Deep tunnelling of CD₃ in 1-methylindole

The CD₃ group of 1-methylindole (SMILES Cn1ccc2ccccc21) turns about its C–N bond. In cm⁻¹, on 2π-periodic functions,

H = −2.69 d²/dφ² + V, V = 321(1 − cos 3φ)/2 − 44(1 − cos 6φ)/2.

V was fitted to MP2/def2-TZVP energies along a relaxed scan, and F = 2.69 comes from the reduced moment of inertia; the rounded numbers define H.

The ground state, of energy E₀, has period 2π/3. The lowest level whose state gains a phase exp(2πi/3) over that angle lies higher by δ. Bound δ without subtracting two energies. All claims are about this model, not about experiment.

Bounds on E₀, δ and the integrals M and R are rounded outwards (lower ones down, upper ones up), but the tabulated q± and ψ± to the nearest. Ratios, percentages and bounds on δ come from the printed numbers.

Put θ = 3φ, let ψ be the ground state, and write M = ∫ψ² dθ and R = ∫ψ⁻² dθ over one period. Write the other state as fψ, with f(θ + 2π) = exp(2πi/3)f(θ). Then δ = min 24.21∫ψ²|f′|²/∫ψ²|f|². Over any period f changes by √3|f|, so by Cauchy–Schwarz 3|f|² ≤ R∫ψ²|f′|², and δ ≥ 72.63/(MR). Since 4·44 < 321, V rises all the way from θ = 0 to π, and ψ falls. Now try f = 1 + (exp(2πi/3) − 1)t, with t(θ) = R⁻¹∫₀^θ ψ⁻². It has |f|² = 1 − 3t(1 − t), and ψ²t ≤ θ/R up to π, so ∫ψ²|f|² ≥ M − 3π²/R and δ ≤ 72.63/(MR − 3π²).

A rough E₀ is enough. With c = cos θ, exp(1.2c) has local energy 81.6376 − 131.448c + 78.8624c² ≥ 26.8, which is Barta's lower bound. The state cos^6(θ/2) has ⟨c⟩ = 6/7 and energy 24.21·6²/44 + 321/14 − 44·13/(7·8) ≈ 19.81 + 22.93 − 10.21. So 26.8 ≤ E₀ ≤ 32.6.

Start at the barrier top with ψ = 1, ψ′ = 0, and follow ψ″ = qψ, q = (V − E₀)/24.21, into the well. By Sturm's comparison a larger q makes ψ larger. On 6 steps of 30°, use q₊ = (max V − 26.8)/24.21 or q₋ = (min V − 32.6)/24.21, with values of ψ± at each step's end:

θ | V | q₋ | q₊ | ψ₋ | ψ₊
180° to 150° | 321.0 to 288.5 | 10.57 | 12.15 | 2.83 | 3.18
150° to 120° | 288.5 to 207.8 | 7.235 | 10.81 | 12.3 | 17.9
120° to 90° | 207.8 to 116.5 | 3.466 | 7.474 | 39.0 | 81.9
90° to 60° | 116.5 to 47.3 | 0.6051 | 3.705 | 83.4 | 267
60° to 30° | 47.3 to 10.5 | −0.9127 | 0.8447 | 121 | 591
30° to 0° | 10.5 to 0.0 | −1.347 | −0.6732 | held | 905

The first entries are cosh(3.251π/6) and cosh(3.486π/6). ψ₋ is held constant from the step on which it would turn down, since the true ψ keeps rising. Integrating exactly, M ≤ 2∫ψ₊² ≤ 840000 and R ≤ 2∫ψ₋⁻² ≤ 0.620, which already proves δ ≥ 0.000139 cm⁻¹. The table refines the steps, and its starred rows use 31.951 ≤ E₀ ≤ 31.952, from 7 plane waves and a Schur complement.

steps | M | R | δ | upper/lower | time
6 | [31600, 840000] | [0.574, 0.620] | [0.000139, 0.00402] | 29 | 1 ms
20 | [99900, 323000] | [0.576, 0.590] | [0.000381, 0.00127] | 3.3 | 2 ms
100 | [143000, 229000] | [0.5784, 0.5857] | [0.000541, 0.000879] | 1.62 | 7 ms
500 | [154000, 213000] | [0.5788, 0.5852] | [0.000582, 0.000816] | 1.40 | 40 ms
2500 | [156000, 211000] | [0.5789, 0.5851] | [0.000588, 0.000805] | 1.37 | 200 ms
2500* | [161700, 163000] | [0.584333, 0.584383] | [0.0007624, 0.0007690] | 1.0087 | 200 ms
20000* | [162300, 162460] | [0.5843541, 0.5843613] | [0.0007650, 0.0007661] | 1.0014 | 1.4 s

At 2500 steps the rough E₀ accounts for 97% of ln(upper/lower). In the end E₀ is known to 0.001 cm⁻¹ and δ to 1.1×10⁻⁶, or 0.14% of itself; subtraction would need both levels to 8 digits (uncertified, it gives 0.00076547). Half a tunnelling period of the CD₃ group in 1-methylindole is about 2.2×10⁻⁸ s. Mathieu's deep-well formula 145.26·√(2/π)·s^(3/4)·exp(−4√s), with s = 321/24.21 ≈ 13.2590 and the term −44(1 − cos 6φ)/2 ignored, gives 0.000381, or 0.498 times the lower bound.

Gaps and ratios use the printed bounds unless stated. Intermediate decimals and uncertified values are each rounded from full precision. The final bounds are the row with 20000 steps, and the worked staircase is the first row.